The vertical singlet–triplet gap of 2-borylthiophene, by partitioning

2-Borylthiophene, C₄H₅BS, is the planar ring S–C(BH₂)–CH–CH–CH, numbered 1 to 5 in that order, with B6 on C2. The ring atoms lie on a circle in the yz plane, with z pointing from its centre to S1 and numbers increasing from +z towards +y, and outside bonds are radial (120° angles within substituents). It has S1–C2 = 1.74, C2–C3 = 1.41, C3–C4 = 1.41, C4–C5 = 1.39, C5–S1 = 1.71, C2–B6 = 1.52, B–H = 1.19 and C–H = 1.09 Å. Ĥ is the Coulomb Hamiltonian of 6 π electrons (44 more are frozen) in 6 orbitals: π₁² π₂² π₃² of Hartree–Fock (RHF) in cc-pVDZ, and the 3 virtual π combinations closest to the STO-3G space. Its rounded integrals define a finite-basis problem, not the continuum one. Energies are in mEh, with totals counted from E(RHF) = −576.578 Eh. The Fock levels are π₁ −526 (31% on S1), π₂ −348 (53% on S1), π₃ −338 (38% on C2), π₄ 134 (40% on B6), π₅ 287 (31% on B6) and π₆ 378 (30% on C3). Percentages are uncertified weights of orbitals on atoms and, below, of vectors in excitations i → a of the RHF determinant (only the largest are listed). The active orbitals are then relaxed to minimize the mean energy of the two states below (CASSCF), and keep their names.

Bound G = E(triplet) − E(singlet) between the lowest states of each spin in these orbitals (labels in Cs), from growing sets of perturbatively selected configurations. Bounds are rounded outwards. Widths are taken from the printed bounds; other table entries, intermediate steps and diagnostics use unrounded values.

As an exception, the bounds on G come from the printed bounds on the two energies. The Ritz bound U is rounded up.

Each set starts from the heaviest configuration in its spin's lowest state, as found by an untimed diagonalization. The kept configurations give a Ritz bound U, with residual r. Replacing Ĥ's block among the others by anything smaller gives a lower bound, as a small Schur complement. Two choices are a flat floor q, and a scaled diagonal U + κ(D − U), with D each configuration's mean energy. The best q and κ are found from that whole block, and proved by Cholesky factorizations. For small r, the scaled bound is usually about U − e₂/κ, where e₂ = Σr²/(D − U) is the second-order correction.

The singlet (175 ¹A′ states) starts from RHF's occupations. Its largest second-order terms are 8.25 (π₃² → π₄²), 4.75 (π₃² → π₅²) and 3.93 (π₃² → π₆²). With a residual norm of 191.55 and q = 137, the flat bound is 69.71 − √(67.29² + 191.55²) ≈ −133.4.
kept | ms | U | ‖r‖ | q | flat bound | e₂ | κ | scaled bound | state that limits κ
1 | 9 | 2.5 | 192 | 137 | −133.4 | 47.7 | 0.30 | −104.0 | 29% π₂ → π₄
3 | 11 | −8.5 | 176 | 138 | −126.4 | 35.6 | 0.33 | −91.8 | 35% π₂ → π₄
10 | 13 | −22.8 | 152 | 161 | −113.2 | 23.2 | 0.42 | −73.9 | 36% π₂ → π₄
21 | 14 | −36.7 | 113 | 173 | −91.7 | 11.4 | 0.46 | −61.7 | 34% π₂ → π₄
43 | 16 | −48.2 | 58.8 | 210 | −64.8 | 2.40 | 0.60 | −52.7 | 40% π₃ → π₄
79 | 19 | −50.61 | 28.5 | 393 | −52.78 | 0.524 | 0.66 | −51.47 | 12% π₂ → π₅
With 43 kept, the scaled bound is 1.5 under the uncertified −51.202, and the flat one 14. Plain U − e₂ is no bound: with 1 kept it gives −45.2, above that −51.202.

The triplet (189 ³A′ states) starts from π₃ → π₄. Left outside is a state that is 83% π₂ → π₄, too low for a useful κ. With a residual norm of 169.88 and q = 108, the flat bound is 118.79 − √(10.79² + 169.88²) ≈ −51.5.
kept | ms | U | ‖r‖ | q | flat bound | e₂ | κ | scaled bound | state that limits κ
1 | 5 | 129.6 | 170 | 108 | −51.5 | – | – | – | 83% π₂ → π₄
3 | 9 | 120.2 | 169 | 203 | −15.5 | 45.2 | 0.22 | 7.7 | 28% π₂ → π₅
9 | 9 | 104.4 | 148 | 221 | −0.1 | 29.0 | 0.32 | 33.7 | 27% π₂ → π₅
23 | 10 | 93.5 | 139 | 288 | 17.1 | 21.0 | 0.49 | 52.1 | 35% π₁ → π₄
46 | 11 | 83.2 | 123 | 348 | 22.8 | 15.0 | 0.58 | 55.6 | 11% π₂² π₃ → π₄² π₆
85 | 16 | 68.3 | 49.6 | 521 | 61.8 | 1.97 | 0.66 | 64.9 | 14% π₁ π₂ π₃ → π₄² π₅
With 46 kept, the scaled bound is 10 under the uncertified 65.779, and the flat one 43. Plain U − e₂ is no bound: with 3 kept it gives 75.0, above that 65.779. Ignoring the signs outside the kept 46, as Gershgorin's discs do, would cut κ from 0.58 to −0.32.

Row by row, with the better lower bound, G lies in [−54.0, 233.6], [16.2, 212.0], [56.5, 178.3], [88.8, 155.2], [103.8, 135.9] and [115.51, 119.77]. The last is [3.14, 3.26] eV, with a width of 3.6% of the uncertified |G| = 117.0 mEh. In this space the singlet is lower, as row 2 is the first to show.